Casimir bounds for Fe₁₂ as a tube of 3 stacked squares

All 12 sites are Fe³⁺ (s = 5/2). H = Σ J Sᵢ·Sⱼ over 20 bonds (model values, cm⁻¹):
J = 60 on 1–2, 1–4, 2–3, 3–4, 5–6, 5–8, 6–7, 7–8, 9–10, 9–12, 10–11, 11–12
J = 10 on 1–5, 2–6, 3–7, 4–8, 5–9, 6–10, 7–11, 8–12
Bound E₀, the lowest of its 2.2×10⁹ energies, by splitting H into solvable pieces.

Bounds are rounded outwards (lower ones down, upper ones up). Gaps, the slack and its shares come from the printed numbers.

If H is a sum of pieces, E₀ is at least the sum of their lowest eigenvalues. S(A) sums the spins on the sites A, so S(A)² = Σ s(s+1) + 2Σ Sᵢ·Sⱼ. Two such spins of sizes a and b, coupled to c (written a ⊗ b → c), have S(A)·S(B) = [c(c+1) − a(a+1) − b(b+1)]/2. Images are under the 16 symmetries generated by (2 4)(6 8)(10 12), (1 2)(3 4)(5 6)(7 8)(9 10)(11 12) and (1 9)(2 10)(3 11)(4 12).

Minimizing each bond, E₀ ≥ −12×60×(5/2)×(5/2 + 1) − 8×10×(5/2)×(5/2 + 1) = −7000. That would need S₅·S(1,6,8,9) = −4×8.75 = −35, below its minimum −27.5.

A star is a site with some of its neighbours. A linear program shares the couplings among stars:
  10 S₁·S(2,4,5) ≥ −10×(5/2)×(15/2 + 1) = −212.5 [8 images]
  20 S₁·S(2,4) ≥ −20×(5/2)×(5 + 1) = −300 [8 images]
  30 S₅·S(6,8) ≥ −30×(5/2)×(5 + 1) = −450; likewise S₆·S(5,7), S₇·S(6,8) and S₈·S(5,7)
Pairs in several pieces get their full J: 2×20 + 2×10 = 60 on 1–2; 2×30 = 60 on 5–6 (and pairs equivalent by symmetry). So E₀ ≥ −8×212.5 − 8×300 − 4×450 = −5900. Bicliques such as S(1,3)·S(2,4) gain nothing.

Any state's mean energy bounds E₀ from above. A collinear state with 2, 4, 5, 7, 10, 12 down satisfies every bond and gives −12×375 − 8×62.5 = −5000. In a coupled state Sᵢ acts as gᵢS(A) (projection theorem), with g = 1 at first. Joining A to B adds the energy K times the product S(A)·S(B), where K = Σ J gᵢgⱼ over the bonds between them:
  Align S(1,3) to 5: g = 1/2.
  Align S(2,4) to 5: g = 1/2.
  Align S(5,7) to 5: g = 1/2.
  Align S(6,8) to 5: g = 1/2.
  Align S(9,11) to 5: g = 1/2.
  Align S(10,12) to 5: g = 1/2.
  S(1,3) with S(2,4), 5 ⊗ 5 → 0: product (0 − 30 − 30)/2 = −30, K = 4×60×(1/2)×(1/2) = 60, energy −1800.
  S(5,7) with S(6,8), 5 ⊗ 5 → 0: product (0 − 30 − 30)/2 = −30, K = 4×60×(1/2)×(1/2) = 60, energy −1800.
  S(9,11) with S(10,12), 5 ⊗ 5 → 0: product (0 − 30 − 30)/2 = −30, K = 4×60×(1/2)×(1/2) = 60, energy −1800.
So E₀ ≤ −3×1800 = −5400, with S = 0.

method | certified E₀ | relative gap to −5693.8
20 bonds | ≥ −7000.0 | 23%
+ 76 stars | ≥ −5900.0 | 3.6%
+ 11 bicliques | ≥ −5900.0 | 3.6%
+ mixtures of S(A)², S(B)², S(A)·S(B) on pairs, ≤ 6 connected sites, stars or bicliques (<0.1 s) | ≥ −5900.0 | 3.6%
SDP, ⟨O†O⟩ ≥ 0 for O linear in the spins (10 moments, <0.1 s) | ≥ −7000.1 | 23%
SDP, O quadratic (204 moments, 0.3 s) | ≥ −5705.2 | 0.20%
collinear | ≤ −5000.0 | 12%
coupled | ≤ −5400.0 | 5.2%
matrix-product state (80 multiplets kept, S = 0, 2 s) | ≤ −5693.8 | 0

Uncertified ⟨Sᵢ·Sⱼ⟩, averaged over images, in the matrix-product state (coupled state in brackets): −7.35 (−7.50) on 1–2, −5.25 (0.00) on 1–5, −7.27 (−7.50) on 5–6. The last split's slack, −5693.8 + 5900 = 206.2, divides among its pieces by how far their means in that state (from unrounded correlations) exceed their minima:
piece | mean | minimum | share with images
10 S₁·S(2,4,5) | −199.6 | −212.5 | 50%
30 S₅·S(6,8) | −436 | −450 | 27%
20 S₁·S(2,4) | −294.1 | −300 | 23%